Building a superpotential for a potential that changes its power, one function at a time

In the continuum in three dimensions, H = −∇² + V(r) (ħ = 1, mass ½), with V(r) = 4(1 + r²)^(3/4). Bound the lowest level E with ℓ = 0 and with ℓ = 1 by factorizing H. Errors are relative to the kinetic energy.

Bounds are rounded outwards (lower ones down, upper ones up). Errors come from the printed numbers, unless stated otherwise.

For ℓ = 0 and any φ(r), let A = d/dr − 1/r + φ. On reduced radial functions H = A†A + L, where L = V + φ′ + 2φ/r − φ², so E ≥ inf L (Barta), as A†A ≥ 0. If the solution of Au = 0 has a finite norm and energy, it gives the upper bound ⟨L⟩. Maximizing inf L is a convex problem. Of 32 candidate terms, each step adds the one that does best and can be rounded and proved in interval arithmetic, with near ties going to the shorter formula. A few of the others, picked by rank, are compared with it, using unrounded and uncertified optima. The tables give each step's bounds, L at a few radii, and the time to round and prove the lower bound. Errors are measured from the middle of the node count's interval.

1. Alone, r/√(4 + r²) leaves an error of 9.1%. Using r/(4 + r²) instead would make it 2.3 times as large, and using r e^(−0.25r²) instead would make it 2.9 times as large. With φ = 3.4r/√(4 + r²), L = 4(1 + r²)^(3/4) + 10.2/√(4 + r²) − 11.56r²/(4 + r²) − 3.4r²/(4 + r²)^(3/2) ≥ 8.67, tightest at r ≈ 1.0. Here u = r exp(−3.4√(4 + r²)).
2. Adding r e^(−0.25r²) removes 97% of the error. That gain would be 88% as large with r/(4 + r²), under 1% with e^(−r) and under 1% with a constant. With φ = 5.15r/√(4 + r²) − 0.94r e^(−0.25r²), L = 4(1 + r²)^(3/4) + 15.45/√(4 + r²) − 26.5225r²/(4 + r²) − 5.15r²/(4 + r²)^(3/2) − 2.82e^(−0.25r²) + 0.47r²e^(−0.25r²) + 9.682r²e^(−0.25r²)/√(4 + r²) − 0.8836r²e^(−0.5r²) ≥ 8.8751, tightest at r ≈ 0.83. Here u = r exp(−5.15√(4 + r²) − 1.88e^(−0.25r²)).
3. Adding r e^(−r²) removes 77% of the error. That gain would be 96% as large with r/√(1 + r²), under 1% with e^(−r) and under 1% with a constant. With φ = 5.07r/√(4 + r²) − 0.8819r e^(−0.25r²) − 0.026r e^(−r²), φ′ = 20.28/(4 + r²)^(3/2) + 0.44095(r² − 2)e^(−0.25r²) + 0.026(2r² − 1)e^(−r²) and L ≥ 8.8806, tightest at r ≈ 0.73 and 1.5.

A validated node count gives 8.88224010 < E < 8.88224011, with a kinetic energy near 2.33.
step | lower | error | upper | error | L(0.2) | L(0.5) | L(0.87) | L(1.3) | L(2) | time
1 | 8.67 | 9.1% | 8.908 | 1.1% | 9.06 | 8.90 | 8.69 | 8.82 | 10.60 | 30 ms
2 | 8.8751 | 0.31% | 8.8822496 | 0.00041% | 8.9009 | 8.8852 | 8.8753 | 8.8867 | 8.8786 | 80 ms
3 | 8.8806 | 0.070% | 8.882267 | 0.0012% | 8.8813 | 8.8810 | 8.8809 | 8.8813 | 8.9186 | 0.1 s

Refitting without one term multiplies the final unrounded error by 210 (r/√(4 + r²)), 58 (r e^(−0.25r²)) and 4.7 (r e^(−r²)). At step 2 the dual optimum (uncertified), the lowest-energy distribution that these terms can't rule out, puts probabilities 0.905 and 0.095 at r ≈ 0.828 and 1.91. Its ⟨r⟩ ≈ 0.931 and ⟨V⟩ ≈ 6.56 compare with the true 0.904 and 6.55.

For ℓ = 1, L = V + φ′ + 4φ/r − φ².

1. Alone, r/(25 + r²) leaves an error of 2.0%. Using r/√(25 + r²) instead would make it 1.2 times as large, and using r e^(−0.04r²) instead would make it 1.2 times as large. With φ = 40r/(25 + r²), L = 4(1 + r²)^(3/4) + 200/(25 + r²) − 1680r²/(25 + r²)² ≥ 11.909, tightest at r ≈ 1.3. Here u = r² (25 + r²)⁻²⁰.
2. Adding r/√(25 + r²) removes 55% of the error. That gain would be 77% as large with r e^(−0.25r²). With φ = 17r/(25 + r²) + 4.55r/√(25 + r²), L = 4(1 + r²)^(3/4) + 22.75/√(25 + r²) + 85/(25 + r²) − 20.7025r²/(25 + r²) − 159.25r²/(25 + r²)^(3/2) − 323r²/(25 + r²)² ≥ 11.95, tightest at r ≈ 0 and 1.5. Here u = r² (25 + r²)^(−17/2) exp(−4.55√(25 + r²)).
3. Adding r/(4 + r²) removes 97% of the error. That gain would be 95% as large with r/√(4 + r²). With φ = −27.6r/(25 + r²) + 12.382r/√(25 + r²) + 0.8967r/(4 + r²), φ′ = 27.6(5 + r)(r − 5)/(25 + r²)² + 309.55/(25 + r²)^(3/2) − 0.8967(2 + r)(r − 2)/(4 + r²)² and L ≥ 11.9828, tightest at r ≈ 0 and 1.3.

A validated node count gives 11.98382198 < E < 11.98382199, with a kinetic energy near 3.76.
step | lower | error | upper | error | L(0.4) | L(0.81) | L(1.2) | L(1.6) | L(2) | time
1 | 11.909 | 2.0% | 11.9889 | 0.14% | 11.995 | 11.960 | 11.913 | 11.961 | 12.281 | 20 ms
2 | 11.95 | 0.90% | 11.98441 | 0.016% | 11.970 | 11.989 | 11.969 | 11.955 | 12.060 | 80 ms
3 | 11.9828 | 0.027% | 11.983822072 | 2.3×10⁻⁶% | 11.9851 | 11.9850 | 11.9829 | 11.9836 | 11.9841 | 0.2 s

These factorizations alone put the excitation energy between 3.1005 and 3.1033.